²⁶Na in Elliott's model with spin–orbit coupling and pairing: Casimir bounds

²⁶Na is modelled as three protons and seven neutrons in the sd shell, a finite basis of six oscillator orbitals, outside ¹⁶O. In MeV,
H = −0.02 Q·Q − 2 Σl·s − 0.2 P,
where Q = Σ √(16π/5) r²Y₂ is Elliott's quadrupole operator within the shell (oscillator length 1), Σl·s is the spin–orbit coupling, and P is isovector pairing, which has the eigenvalue 6 on one fully coherent L = S = 0 pair. Bound the ground-state energy E.

Bounds are rounded outwards (lower ones down, upper ones up). Gaps come from the printed numbers.

E is at least the sum of the terms' separate minima, which group theory bounds. Q·Q = 4C − 3L(L + 1) ≤ 4C, with the SU(3) Casimir C = λ² + μ² + λμ + 3λ + 3μ. The orbital symmetry is a Young diagram of 10 boxes, with at most four columns (for the four spin–isospin states), the first two holding at least 7. Its greatest C comes from giving its rows to orbitals (n_z, n_x, n_y) in an extreme order, with λ = Σ(n_z − n_x) and μ = Σ(n_x − n_y). For [4 3 2 1],
4·(2,0,0) + 3·(1,1,0) + 2·(1,0,1) + (0,2,0) = (13, 5, 2), so (λ, μ) = (8, 3) and C = 130.
Another order gives 4·(2,0,0) + 3·(1,1,0) + 2·(0,2,0) + (1,0,1) = (12, 7, 1), so (λ, μ) = (5, 6) and C = 124.
The best eight of the 13 diagrams are:
diagram | quanta | (λ, μ) | C | −0.08 C
[4 3 2 1] | (13, 5, 2) | (8, 3) | 130 | −10.4
[4 3 1 1 1] | 4·(2,0,0) + 3·(1,1,0) + (1,0,1) + (0,2,0) + (0,1,1) = (12, 6, 2) | (6, 4) | 106 | −8.48
[4 2 2 2] | 4·(2,0,0) + 2·(1,1,0) + 2·(1,0,1) + 2·(0,2,0) = (12, 6, 2) | (6, 4) | 106 | −8.48
[3 3 3 1] | 3·(2,0,0) + 3·(1,1,0) + 3·(0,2,0) + (1,0,1) = (10, 9, 1) | (1, 8) | 100 | −8
[4 2 2 1 1] | 4·(2,0,0) + 2·(1,1,0) + 2·(1,0,1) + (0,2,0) + (0,1,1) = (12, 5, 3) | (7, 2) | 94 | −7.52
[3 3 2 2] | 3·(2,0,0) + 3·(1,1,0) + 2·(1,0,1) + 2·(0,2,0) = (11, 7, 2) | (4, 5) | 88 | −7.04
[3 3 2 1 1] | 3·(2,0,0) + 3·(1,1,0) + 2·(0,2,0) + (1,0,1) + (0,1,1) = (10, 8, 2) | (2, 6) | 76 | −6.08
[4 2 1 1 1 1] | 4·(2,0,0) + 2·(1,1,0) + (1,0,1) + (0,2,0) + (0,1,1) + (0,0,2) = (11, 5, 4) | (6, 1) | 64 | −5.12

Next, l·s is 1 in d5/2, 0 in s1/2 and −3/2 in d3/2. Filling in that order with protons and with neutrons, Σl·s ≤ [3·1] + [6·1 + 1·0] = 9. The SO(5) quasi-spin Casimir gives P = (10 − v)(20 − v)/8 + [t(t + 1) − T(T + 1)]/2, when v nucleons of isospin t are unpaired. For T ≥ 2, its greatest values are 19 at (v, t, T) = (0, 0, 3), 16 at (2, 1, 2), 15 at (2, 0, 2), 13 at (2, 1, 3) and 12 at (4, 2, 2). Together, E ≥ −10.4 − 2·9 − 0.2·19 = −32.2 MeV.

The density-matrix conditions DQG (⟨O†O⟩ ≥ 0 for O quadratic in the nucleon operators) and T1, T2 (⟨O†O + OO†⟩ ≥ 0 for cubic O), averaged over isospin with ⟨T²⟩ ≥ 6, treat the terms together. The caps Q·Q ≤ 520, Σl·s ≤ 9 and P ≤ 19 can be added to them. Gaps to the best upper bound are shares of the quadrupole energy's cap, 10.4 MeV, and the relaxations' means are uncertified.
method | bound | gap | ⟨Q·Q⟩ | ⟨Σl·s⟩ | ⟨P⟩ | time
separate minima | ≥ −32.20 | 92% | – | – | – | –
DQG | ≥ −26.57 | 38% | 528.83 | 6.31 | 16.82 | 50 ms
DQG, caps | ≥ −26.56 | 38% | 520.00 | 6.41 | 16.73 | 70 ms
DQG, T1, T2 | ≥ −25.11 | 24% | 329.22 | 7.99 | 12.73 | 0.7 s
DQG, T1, T2, caps | ≥ −25.11 | 24% | 329.22 | 7.99 | 12.73 | 0.6 s
Hartree–Fock | ≤ −21.75 | – | 158.34 | 8.74 | 5.49 | 0.2 s
diagonalization | ≤ −22.59 | – | 197.07 | 8.55 | 7.80 | 2 s

The DQG optimum exceeds Q·Q's cap by 8.83. Adding one cap alone raises its bound to −26.56 for Q·Q, and the others change nothing to these digits. With T1 and T2, the caps add nothing to these digits. In the best trial state, the terms fall short of their caps by 0.02·(520 − 197.07) ≈ 6.46 MeV (Q·Q), 2·(9 − 8.55) ≈ 0.90 MeV (Σl·s) and 0.2·(19 − 7.80) ≈ 2.24 MeV (P). In all, −25.11 ≤ E ≤ −22.59 MeV, with the lower bound from the row for DQG, T1 and T2, whose own certificate isn't printed.